Lehmann's bounds on two ¹Σ⁺ levels of BHeH⁶⁺ (line with spacings R and 3R/2, R = 1 bohr)

Two electrons move in the continuum around fixed nuclei: B, He and H lie on a line in that order, with spacings R and 3R/2, where R = 1. In atomic units Ĥ = h₁ + h₂ + 1/r₁₂, with h = −∇²/2 − 5/r_B − 2/r_He − 1/r_H. Energies omit the nuclear repulsion, 10/1 + 2/1.5 + 5/2.5 ≈ 13.333. The point group is C∞v, of whose rotations about the z axis only multiples of 45° are used to sort the states. In the sector ¹Σ⁺ (totally symmetric), the levels are E₀ ≤ E₁ ≤ …, with each multiplet counted once. Enclose the lowest few together.

Energy bounds are rounded outwards (lower ones and ρ down, upper ones up), and certified gaps are rounded up. The height above E₀ and its percentage come from the printed bounds.

The states of h below −2.29 are counted by the eigenvalues above 1 of its Birman–Schwinger kernel. Expanding that in 1518 Sturmians, with a bound on the rest, shows that eigenvalue number 16 is at most 0.956, so there are only 15: 7×σ + 3×π + δ. Gaussian orbitals |i⟩ approximate those, and 7×σ + 3×π + δ more allow for correlation. Bounds on their residuals prove h ≥ Σ eᵢ|i⟩⟨i| − 2.29(1 − P), where P projects on all 30. These are the main ones used below, with their radius about the centre of charge, their mean inverse distance from each kind of centre (which shows where they sit) and their e:

orbital | √⟨r²⟩ | ⟨1/r_B⟩ | ⟨1/r_He⟩ | ⟨1/r_H⟩ | e
1σ | 0.647 | 4.98 | 1.02 | 0.40 | −14.924
2σ | 0.724 | 1.27 | 2.36 | 0.60 | −7.251
3σ | 1.43 | 1.33 | 0.66 | 0.35 | −4.703
4σ | 1.5 | 0.88 | 1.03 | 1.00 | −4.011
5σ | 1.7 | 0.73 | 1.01 | 0.59 | −3.361
6σ | 2.2 | 0.66 | 0.69 | 0.99 | −2.551
7σ | 2.7 | 0.64 | 0.42 | 0.28 | −2.397

Without repulsion a configuration has its bare energy, the sum of its e. A state with an electron outside P is only known to lie above −14.924 − 2.29 = −17.214, a ceiling on every bound from these orbitals. Bazley's projection restores part of the repulsion: by Cauchy–Schwarz, 1/r₁₂ is at least the operator that is (Q r₁₂ Q)⁻¹ on a set Q of configurations and 0 elsewhere, so that replacement lowers every level.

Alone in Q, a configuration is lifted by 1/⟨r₁₂⟩, which is less than its true ⟨1/r₁₂⟩, while the others stay at their bare energies. The lowest few are:

sector | configuration | bare | ⟨r₁₂⟩ | bare + 1/⟨r₁₂⟩ | ⟨1/r₁₂⟩
¹Σ⁺ | (1σ)² | −14.924 − 14.924 = −29.848 | 0.4401 | −27.58 | 3.11
¹Σ⁺ | 1σ 2σ | −14.924 − 7.251 = −22.175 | 1.013 | −21.19 | 1.28
¹Σ⁺ | 1σ 3σ | −14.924 − 4.703 = −19.627 | 1.096 | −18.71 | 1.28
¹Σ⁺ | 1σ 4σ | −14.924 − 4.011 = −18.935 | 1.694 | −18.34 | 0.875
¹Σ⁺ | 1σ 5σ | −14.924 − 3.361 = −18.285 | 1.743 | −17.71 | 0.732
¹Σ⁺ | 1σ 6σ | −14.924 − 2.551 = −17.475 | 2.333 | −17.05 | 0.654
¹Σ⁺ | 1σ 7σ | −14.924 − 2.397 = −17.321 | 2.283 | −16.88 | 0.617

That projection supplies a ρ ≤ Eₙ. Take the lowest n Ritz functions ψ of K correlated Gaussians, with upper bounds λ and residuals r = (Ĥ − λ)ψ. If their matrix of (Ĥ − x)(Ĥ − ρ) has k negative eigenvalues, then at least k levels lie between x and ρ, so Eₙ₋ₖ > x. That is Lehmann's bound. Even with half its kinetic energy, h is certified to stay above −30. So with T the electrons' kinetic energy and any s > 0, Ĥ + c ≥ (T + s)/2 for c = 60 + s/2. Dividing the product by Ĥ + c gives a weighted bound, in which (ρ + c)μ takes the place of ‖r‖² when x is near λ, for a certified μ ≥ 2⟨r|(T + s)⁻¹|r⟩. For comparison, "one by one" estimates the gap from applying that to single functions from the top down, each taking as its ρ the better of the result for the level above and Bazley's bound on it.

¹Σ⁺ has 14·15/2 (σ⊗σ) + 6·7/2 (π⊗π) + 2·3/2 (δ⊗δ) = 129 configurations. With Q made from the lowest orbitals:

orbitals | size of Q | E₀ ≥ | E₁ ≥ | E₂ ≥
1 | 1 | −27.576 | −22.175 | −19.627
2 | 3 | −27.541 | −21.158 | −19.627
4 | 4 | −27.535 | −21.156 | −19.627
5 | 7 | −27.492 | −21.151 | −18.935
7 | 16 | −27.477 | −21.114 | −18.670
15 | 35 | −27.454 | −21.092 | −18.633
23 | 63 | −27.416 | −21.065 | −18.605
30 | 129 | −27.114 | −20.992 | −18.505

Take n = 2, ρ = −18.505, s = 20 and c = 70. In brackets is each Ritz value's gap to its weighted lower bound, with both rounded outwards:

K | λ₀ | λ₁ | seconds
8 | −26.762 (1.714) | −20.724 (6.300) | 0.5
16 | −26.867 (0.347) | −20.897 (1.732) | 1
32 | −26.888 (0.048) | −20.942 (0.323) | 2.1
64 | −26.8917 (0.0053) | −20.949 (0.043) | 5.7
128 | −26.89199 (0.00051) | −20.9506 (0.0033) | 16
256 | −26.892020 (0.000069) | −20.95071 (0.00043) | 51

At K = 256, the certified gaps compare with the estimates from the matrix's diagonal alone:

level | ‖r‖²/(ρ − λ) | unweighted gap | μ(ρ + c)/(ρ − λ) | weighted gap | one by one
E₀ | 3.03/8.387020 ≈ 0.36 | 0.37 | 1.10×10⁻⁵·51.495/8.387020 ≈ 6.8×10⁻⁵ | 0.000069 | 9.1×10⁻⁵
E₁ | 2.65/2.44571 ≈ 1.1 | 1.1 | 2.02×10⁻⁵·51.495/2.44571 ≈ 0.00043 | 0.00043 | 0.00043

level | leading configurations (uncertified) | best enclosure | height above E₀
E₀ | (1σ)² 98% | [−26.892089, −26.892020] | —
E₁ | 1σ 2σ 97% | [−20.95114, −20.95071] | [5.940880, 5.941379] (±0.0042%)